Is there a gap in a qubit chain with the move 0011 ↔ 1001?

Each site of an infinite chain has the states |0⟩, |1⟩, and H = Σhᵢ, where hᵢ acts on 4 consecutive sites as P₁ + 2P₂, with orthogonal projectors on
P₁: 2|0011⟩ − |1001⟩
P₂: |1100⟩
Bound Δ, the infimum of the positive spectrum over all finite defects and domain walls between zero-energy states.

All bounds are rounded outwards (lower ones down, upper ones up).

The moves conserve the count N(1). Up to period 3, the repeating patterns on which no term acts are 0, 1, 01 and 011.

Upper bounds. H maps a finite defect in such patterns only to other shapes and positions of it, and any positive level among these is at least Δ (z is the Bloch phase per step, tried at ±1). A search of hundreds of defects for low levels gave these examples:
- …111 00 111… only hops, in steps of 1. On it 5H = 15 − 2z − 2z⁻¹. At z = 1 this is 11/5.
- …000 11 000… and …000 1001 000… form a closed class, which stays in place. On it 5H = [[14,−2], [−2,1]]. Here the lowest level is (15 − √185)/10 ≤ 0.1399.
- …000 11010 0101…, …000 110001 1010…, …000 1001010 0101… and …000 10010001 1010… form a closed class, which stays in place. On it 5H = [[5,−2,−2,0], [−2,18,0,−2], [−2,0,2,−2], [0,−2,−2,5]]. Here the lowest level is at most 0.03457, a root of 25x³ − 125x² + 120x − 4.

On 5 sites, h₁+h₂ splits the strings on which it acts into connected classes:
00011 01001 (and 1 more with this spectrum): [[4,−2], [−2,1]]/5, eigenvalues 0, 1
00111 10011 11001: [[4,−2,0], [−2,5,−2], [0,−2,11]]/5, characteristic polynomial 25x³ − 100x² + 111x − 32, eigenvalues 0.451, 1.22, 2.33
01100 (and 2 more with this spectrum): 2

On 7 sites, h₁+h₂+h₃+h₄ has these lowest classes:
0000011 0001001 (and 6 more with this spectrum): [[4,−2], [−2,1]]/5, eigenvalues 0, 1
0000111 0010011 0011001 1000011 1001001: [[4,−2,0,0,0], [−2,5,−2,0,0], [0,−2,15,0,−2], [0,0,0,4,−2], [0,0,−2,−2,2]]/5, characteristic polynomial 625x⁵ − 3750x⁴ + 7275x³ − 5750x² + 1724x − 128, eigenvalues 0.108, 0.465, 1.02, 1.27, …
0001100 0100100 (and 2 more with this spectrum): [[14,−2], [−2,1]]/5, characteristic polynomial 5x² − 15x + 2, eigenvalues (15 − √185)/10, (15 + √185)/10
0001110 0100110 0110010 (and 2 more with this spectrum): [[4,−2,0], [−2,5,−2], [0,−2,11]]/5, characteristic polynomial 25x³ − 100x² + 111x − 32, eigenvalues 0.451, 1.22, 2.33
0001111 0100111 0110011 0111001 (and 1 more with this spectrum): [[4,−2,0,0], [−2,5,−2,0], [0,−2,15,−2], [0,0,−2,11]]/5, characteristic polynomial 25x⁴ − 175x³ + 407x² − 361x + 96, eigenvalues 0.462, 1.25, 2.06, 3.23
0011111 1001111 1100111 1110011 1111001: [[4,−2,0,0,0], [−2,5,−2,0,0], [0,−2,15,−2,0], [0,0,−2,15,−2], [0,0,0,−2,11]]/5, characteristic polynomial 625x⁵ − 6250x⁴ + 23200x³ − 39150x² + 29031x − 7072, eigenvalues 0.462, 1.25, 2.01, 2.78, …

Lower bounds. Let εₘ be the least nonzero level of m consecutive terms with open ends. Terms more than 3 apart commute, so their products are ≥ 0, and ‖h‖ ≤ 2. Squaring the block and adding its translates, as Knabe did, then gives Δ ≥ (mεₘ − 3² × 2)/(m − 3), which no length below makes positive. A semidefinite program also looks for a γ for which H² − γH splits into positive m-term pieces and positive distant products, so Δ ≥ γ.
m | largest matrix | εₘ ≥ | in the class of | unknowns in the program | γ | seconds
4 | 5 | 0.1082 | 0000111 | 36 | fails (≈ −1.1) | 0.04
5 | 9 | 0.1082 | 00000111 | 105 | fails (≈ −1.1) | 0.05
6 | 14 | 0.0345 | 001100011 | 283 | fails (≈ −0.23) | 0.1
7 | 20 | 0.0345 | 0001100011 | 733 | fails (≈ −0.23) | 0.3
8 | 28 | 0.0345 | 00001100011 | 1870 | fails (≈ −0.080) | 2
9 | 48 | 0.0345 | 000001100011 | 4740 | fails (≈ −0.015) | 13

So Δ ≤ 0.03457, and none of these lower bounds is positive.